Proving Temple's hypothesis for ¹A₁, ³B₂ and ¹B₂ in Li₃⁷⁺ (isosceles triangle with apex angle 150°, R = 0.8 bohr)

Two electrons move in the continuum around fixed nuclei: Li(1) and Li(3) are each a distance R from Li(2), at an angle of 150°, where R = 0.8. In atomic units Ĥ = h₁ + h₂ + 1/r₁₂, with h = −∇²/2 − 3/r_Li(1) − 3/r_Li(2) − 3/r_Li(3). Energies omit the nuclear repulsion, 2·9/0.8 + 9/1.5455 ≈ 28.323. The point group is C2v, with Li(1) at (0, 0.77, −0.07), Li(2) at (0, 0, 0.14) and Li(3) at (0, −0.77, −0.07). In each of the sectors ¹A₁ (totally symmetric), ³B₂ (transforming like y) and ¹B₂, the levels are E₀ ≤ E₁ ≤ …, with each multiplet counted once. How much repulsion must a bound on E₁ keep for Temple's inequality to bound E₀?

Bounds are rounded outwards (lower ones and ρ down, upper ones up). Gaps and widths come from the printed numbers, and the gaps are rounded up.

For a normalized ψ of K symmetrized correlated Gaussians, λ = ⟨Ĥ⟩ is an upper bound and r = (Ĥ − λ)ψ is the residual. If λ < ρ ≤ E₁, then (Ĥ − E₀)(Ĥ − ρ) ≥ 0, which gives Temple's E₀ ≥ λ − ‖r‖²/(ρ − λ). Even with half its kinetic energy, h is certified to stay above −17.4. So with T the electrons' kinetic energy and any s > 0, Ĥ + c ≥ (T + s)/2 for c = 34.8 + s/2. Dividing the product by Ĥ + c discounts the residual's short wavelengths, and gives the weighted bound E₀ ≥ λ − μ(ρ + c)/(ρ − λ) for a certified μ ≥ 2⟨r|(T + s)⁻¹|r⟩. Both norms are rounded up far enough to cover the rounding of λ.

The states of h below −1.8 are counted by the eigenvalues above 1 of its Birman–Schwinger kernel. Expanding that in 1950 Sturmians, with a bound on the rest, shows that eigenvalue number 32 is at most 0.976, so there are only 31: 13×a₁ + 8×b₂ + 7×b₁ + 3×a₂. Gaussian orbitals |i⟩ approximate those, and 5×a₁ + 3×b₁ + 3×b₂ + a₂ more, marked °, allow for correlation. Bounds on their residuals prove h ≥ Σ eᵢ|i⟩⟨i| − 1.8(1 − P), where P projects on all 43. These are the main ones used below, with their radius about the centre of charge, their mean inverse distance from each kind of centre (which shows where they sit) and their e:

orbital | √⟨r²⟩ | ⟨1/r_Li(1)⟩ | ⟨1/r_Li(2)⟩ | e
1a₁ | 0.586 | 1.48 | 2.81 | −12.372
1b₂ | 0.865 | 2.01 | 1.32 | −9.904
2a₁ | 0.904 | 1.73 | 1.96 | −7.867
3a₁ | 1.0 | 1.02 | 1.25 | −6.088
2b₂ | 1.3 | 0.92 | 0.92 | −4.441
3b₂ | 1.8 | 0.81 | 0.74 | −4.073
6a₁ | 1.9 | 0.68 | 0.81 | −3.492
4b₂ | 1.7 | 0.83 | 0.75 | −2.981
7b₂ | 3.1 | 0.46 | 0.45 | −2.302
10b₂° | 1.8 | 1.16 | 1.24 | −0.841
18a₁° | 1.6 | 1.19 | 2.79 | −0.150
11b₂° | 1.6 | 2.11 | 1.21 | −0.128

Without repulsion a configuration has its bare energy, the sum of its e. A state with an electron outside P is only known to lie above −12.372 − 1.8 = −14.172, a ceiling on every bound from these orbitals. Bazley's projection restores part of the repulsion: by Cauchy–Schwarz, 1/r₁₂ is at least the operator that is (Q r₁₂ Q)⁻¹ on a set Q of configurations and 0 elsewhere, so that replacement lowers every level. A bound is set either by an eigenvalue of the matrix inside Q or by something left outside. Q starts from the lowest two configurations. Each later step adds the lowest one outside if that holds the bound down, and otherwise the one that gains most at that step. The first few give a certificate: with their bare energies D on a diagonal and a rounded matrix M ≥ Q r₁₂ Q, completing squares in D + M⁻¹ − x leaves as many negative ones as there are eigenvalues below x. That is done with the exact M⁻¹ and shown rounded, without terms under 0.0005, and rounding M and x can leave it a little below the table's row for the same configurations. The conclusions use each table's last row, and not these short certificates. Each table also shows how far below λ the two bounds on E₀ fall with that ρ, rounded up.

¹A₁ has 18·19/2 (a₁⊗a₁) + 11·12/2 (b₂⊗b₂) + 10·11/2 (b₁⊗b₁) + 4·5/2 (a₂⊗a₂) = 302 configurations. With K = 256 (47 s), λ = −23.0422897, ‖r‖² = 0.450, s = 5, c = 37.3 and μ = 4.80×10⁻⁶.

added to Q | its bare energy | ρ set by | ρ | ρ − λ | Temple gap | weighted gap
nothing |  | 1a₁ 2a₁ | −20.239 | 2.8032897 | 0.161 | 0.0000293
(1a₁)² | −12.372 − 12.372 = −24.744 | 1a₁ 2a₁ | −20.239 | 2.8032897 | 0.161 | 0.0000293
1a₁ 2a₁ | −12.372 − 7.867 = −20.239 | (1b₂)² | −19.808 | 3.2342897 | 0.140 | 0.0000260
(1b₂)² | −9.904 − 9.904 = −19.808 | Q's matrix | −19.188 | 3.8542897 | 0.117 | 0.0000226
(2a₁)² | −7.867 − 7.867 = −15.734 | Q's matrix | −19.148 | 3.8942897 | 0.116 | 0.0000224
1a₁ 6a₁ | −12.372 − 3.492 = −15.864 | Q's matrix | −19.130 | 3.9122897 | 0.116 | 0.0000223
1a₁ 18a₁° | −12.372 − 0.150 = −12.522 | Q's matrix | −19.114 | 3.9282897 | 0.115 | 0.0000223
all 302 |  | Q's matrix | −19.007 | 4.0352897 | 0.112 | 0.0000218

Dropping the repulsion already gives ρ > λ. For the first three, with x = −19.19:

rows of M | rows of M⁻¹, to four decimals | diagonal of D + M⁻¹ − x
0.746  −0.204  0.186 | 1.4554  0.2633  −0.1721 | −4.0986
−0.204  0.917  −0.322 | 0.2633  1.2657  0.3320 | 0.2167
0.186  −0.322  1.080 | −0.1721  0.3320  1.0546 | 0.4366

The quadratic form is about −4.099(v₁ − 0.064v₂ + 0.042v₃)² + 0.444(v₃ + 0.723v₂)² + 0.0015v₂². Outside Q nothing is below 1a₁ 3a₁ at −18.460, so E₁ ≥ −19.19, against the table's −19.188.

³B₂ has 18·11 (a₁⊗b₂) + 10·4 (b₁⊗a₂) = 238 configurations. With K = 256 (48 s), λ = −21.2747292, ‖r‖² = 0.503, s = 10, c = 39.8 and μ = 4.28×10⁻⁶.

added to Q | its bare energy | ρ set by | ρ | ρ − λ | Temple gap | weighted gap
nothing |  | 1b₂ 2a₁ | −17.771 | 3.5037292 | 0.144 | 0.0000270
1a₁ 1b₂ | −12.372 − 9.904 = −22.276 | 1b₂ 2a₁ | −17.771 | 3.5037292 | 0.144 | 0.0000270
1b₂ 2a₁ | −9.904 − 7.867 = −17.771 | Q's matrix | −17.009 | 4.2657292 | 0.118 | 0.0000229
2a₁ 3b₂ | −7.867 − 4.073 = −11.940 | Q's matrix | −16.989 | 4.2857292 | 0.118 | 0.0000228
2a₁ 10b₂° | −7.867 − 0.841 = −8.708 | Q's matrix | −16.979 | 4.2957292 | 0.118 | 0.0000228
2a₁ 7b₂ | −7.867 − 2.302 = −10.169 | Q's matrix | −16.968 | 4.3067292 | 0.117 | 0.0000227
2a₁ 4b₂ | −7.867 − 2.981 = −10.848 | Q's matrix | −16.962 | 4.3127292 | 0.117 | 0.0000227
all 238 |  | Q's matrix | −16.916 | 4.3587292 | 0.116 | 0.0000225

Dropping the repulsion already gives ρ > λ. For the first three, with x = −16.991:

rows of M | rows of M⁻¹, to four decimals | diagonal of D + M⁻¹ − x
1.149  −0.298  −0.037 | 0.9248  0.2042  0.0458 | −4.3602
−0.298  1.406  −0.252 | 0.2042  0.7739  0.1083 | −0.0061
−0.037  −0.252  1.871 | 0.0458  0.1083  0.5500 | 5.6010

The quadratic form is about 5.601(v₃ + 0.008v₁ + 0.019v₂)² − 4.361(v₁ − 0.047v₂)² + 0.0013v₂². Outside Q nothing is below 1a₁ 2b₂ at −16.813, so E₁ ≥ −16.991, against the table's −16.989.

¹B₂ has 18·11 (a₁⊗b₂) + 10·4 (b₁⊗a₂) = 238 configurations. With K = 256 (51 s), λ = −20.6725785, ‖r‖² = 0.486, s = 10, c = 39.8 and μ = 6.68×10⁻⁶.

added to Q | its bare energy | ρ set by | ρ | ρ − λ | Temple gap | weighted gap
nothing |  | 1b₂ 2a₁ | −17.771 | 2.9015785 | 0.168 | 0.0000508
1a₁ 1b₂ | −12.372 − 9.904 = −22.276 | 1b₂ 2a₁ | −17.771 | 2.9015785 | 0.168 | 0.0000508
1b₂ 2a₁ | −9.904 − 7.867 = −17.771 | 1a₁ 2b₂ | −16.813 | 3.8595785 | 0.126 | 0.0000398
1a₁ 2b₂ | −12.372 − 4.441 = −16.813 | Q's matrix | −16.495 | 4.1775785 | 0.117 | 0.0000373
1b₂ 6a₁ | −9.904 − 3.492 = −13.396 | Q's matrix | −16.478 | 4.1945785 | 0.116 | 0.0000372
2a₁ 11b₂° | −7.867 − 0.128 = −7.995 | Q's matrix | −16.469 | 4.2035785 | 0.116 | 0.0000371
2a₁ 4b₂ | −7.867 − 2.981 = −10.848 | Q's matrix | −16.459 | 4.2135785 | 0.116 | 0.0000371
all 238 |  | Q's matrix | −16.310 | 4.3625785 | 0.112 | 0.0000360

Dropping the repulsion already gives ρ > λ. For the first three, with x = −16.497:

rows of M | rows of M⁻¹, to four decimals | diagonal of D + M⁻¹ − x
0.776  −0.157  0.041 | 1.3412  0.2538  −0.0220 | −4.4378
−0.157  0.821  −0.100 | 0.2538  1.2772  0.0871 | 0.0032
0.041  −0.100  1.347 | −0.0220  0.0871  0.7495 | 0.4335

The quadratic form is about −4.438(v₁ − 0.057v₂ + 0.005v₃)² + 0.434(v₃ + 0.198v₂)² + 0.0007v₂². Outside Q nothing is below 1a₁ 3b₂ at −16.445, so E₁ ≥ −16.497, against the table's −16.495.

Below, E₀ is enclosed by λ and the smallest gap. Separate Ritz calculations bound E₁ from above. The width of E₀'s enclosure is given relative to the ionization energy (the ion's ground energy, from a separate trial function, less this level's upper bound: −12.357 + 23.042 = 10.685 for ¹A₁, −12.357 + 21.274 = 8.917 for ³B₂, −12.357 + 20.672 = 8.315 for ¹B₂).

sector | leading configurations of E₀ → E₁ (uncertified) | E₀ | width | E₁ | E₁ − E₀
¹A₁ | (1a₁)² (97%) → 1a₁ 2a₁ (55%) | [−23.0423115, −23.0422897] | 0.00020% | [−19.007, −18.906] | [4.035, 4.137]
³B₂ | 1a₁ 1b₂ (over 99%) → 1b₂ 2a₁ (99%) | [−21.2747517, −21.2747292] | 0.00025% | [−16.916, −16.871] | [4.358, 4.404]
¹B₂ | 1a₁ 1b₂ (98%) → 1b₂ 2a₁ (73%) | [−20.6726145, −20.6725785] | 0.00043% | [−16.31, −16.177] | [4.362, 4.496]

The second Ritz value of ψ's Gaussians, −16.869 in ³B₂ and −16.128 in ¹B₂, is above E₁ and would be a false ρ. The lowest triplet is ³B₂, as the same methods give ³A₁ ≥ −19.179, ³B₁ ≥ −17.585 and ³A₂ ≥ −15.955.